A sum of squares for two coupled anharmonic coordinates

(a) A particle in two dimensions has H = −∇² + V with V = 9x⁴ + x²/4 − xy + 4y² (ħ²/2m = 1). E₀ is its lowest energy. Enclose E₀ between a sum of squares and a Gaussian.
(b) As in (a), with V = 9x⁴ + x² − xy + 4y².
(c) As in (a), with V = 9x⁴ + 2x² − xy + 4y².

Bounds are rounded outwards (lower ones down, upper ones up). Gaps and percentages come from the rounded numbers as printed.

(a) For any real vector field W, H = ΣAᵢ†Aᵢ + U with Aᵢ = ∂ᵢ + Wᵢ and U = V + div W − |W|². So E₀ ≥ min U.

W = (11x/6, 11y/6) has div W = 11/3 and |W|² = 121x²/36 + 121y²/36, so
  U = 9x⁴ − 28x²/9 − xy + 23y²/36 + 11/3
    = 9(x² − 17/81)² + (2/3)(x − 3y/4)² + 19y²/72 + 2384/729
and E₀ ≥ 2384/729 > 3.27.

W = (33x/16 − y/8, 31y/16 − x/8) has div W = 4 and |W|² = 1093x²/256 − xy + 965y²/256, so
  U = 9x⁴ − 1029x²/256 + 59y²/256 + 4
    = 9(x² − 343/1536)² + 59y²/256 + 930927/262144
and E₀ ≥ 930927/262144 > 3.55.

Upper bound. Let ψ² be Gaussian with covariance C = [[α, κ], [κ, β]] and mean 0, so that its kinetic energy is tr C⁻¹/4. Here ⟨V⟩ = 27α² + α/4 − κ + 4β. With α = 1/6, β = 1/4 and κ = 1/150, E₀ ≤ (5625/3746 + 1875/1873) + (3/4 + 1/24 − 1/150 + 1) < 4.29.

So 3.55 ≤ E₀ ≤ 4.29, a gap of 17% of the zero-point energy. Numerically (uncertified) E₀ ≈ 4.245. On the same scale the lower bounds 3.27 and 3.55 miss it by 23% and 16%, and the upper by 1.1%.

(b) W = (11x/6, 11y/6) has div W = 11/3 and |W|² = 121x²/36 + 121y²/36, so
  U = 9x⁴ − 85x²/36 − xy + 23y²/36 + 11/3
    = 9(x² − 14/81)² + (3/4)(x − 2y/3)² + 11y²/36 + 2477/729
and E₀ ≥ 2477/729 > 3.397.

W = (11x/5, 9y/5) has div W = 4 and |W|² = 121x²/25 + 81y²/25, so
  U = 9x⁴ − 96x²/25 − xy + 19y²/25 + 4
    = 9(x² − 7/30)² + (9/25)(x − 25y/18)² + 59y²/900 + 351/100
and E₀ ≥ 351/100 = 3.51.

W = (56x/25 − 3y/25, 49y/25 − 3x/25) has div W = 21/5 and |W|² = 629x²/125 − 126xy/125 + 482y²/125, so
  U = 9x⁴ − 504x²/125 + xy/125 + 18y²/125 + 21/5
    = 9(x² − 257/1125)² + (2/25)(x + y/20)² + 719y²/5000 + 524576/140625
and E₀ ≥ 524576/140625 > 3.730.

Upper bound. Here ⟨V⟩ = 27α² + α − κ + 4β. With α = 1/6, β = 1/4 and κ = 1/150, E₀ ≤ (5625/3746 + 1875/1873) + (3/4 + 1/6 − 1/150 + 1) < 4.413.

So 3.730 ≤ E₀ ≤ 4.413, a gap of 16% of the zero-point energy. Numerically (uncertified) E₀ ≈ 4.3718. On the same scale the lower bounds 3.397, 3.510 and 3.730 miss it by 22%, 20% and 15%, and the upper by 0.94%.

(c) W = (19x/10, 19y/10) has div W = 19/5 and |W|² = 361x²/100 + 361y²/100, so
  U = 9x⁴ − 161x²/100 − xy + 39y²/100 + 19/5
    = 9(x² − 59/450)² + (3/4)(x − 2y/3)² + 17y²/300 + 82019/22500
and E₀ ≥ 82019/22500 > 3.64.

W = (11x/5, 9y/5) has div W = 4 and |W|² = 121x²/25 + 81y²/25, so
  U = 9x⁴ − 71x²/25 − xy + 19y²/25 + 4
    = 9(x² − 8/45)² + (9/25)(x − 25y/18)² + 59y²/900 + 836/225
and E₀ ≥ 836/225 > 3.71.

W = (49x/20 − y/10, 39y/20 − x/10) has div W = 22/5 and |W|² = 481x²/80 − 22xy/25 + 61y²/16, so
  U = 9x⁴ − 321x²/80 − 3xy/25 + 3y²/16 + 22/5
    = 9(x² − 9/40)² + (3/80)(x − 8y/5)² + 183y²/2000 + 6311/1600
and E₀ ≥ 6311/1600 > 3.94.

Upper bound. Here ⟨V⟩ = 27α² + 2α − κ + 4β. With α = 1/6, β = 1/4 and κ = 1/150, E₀ ≤ (5625/3746 + 1875/1873) + (3/4 + 1/3 − 1/150 + 1) < 4.58.

So 3.94 ≤ E₀ ≤ 4.58, a gap of 14% of the zero-point energy. Numerically (uncertified) E₀ ≈ 4.535. On the same scale the lower bounds 3.64, 3.71 and 3.94 miss it by 20%, 18% and 13%, and the upper by 0.99%.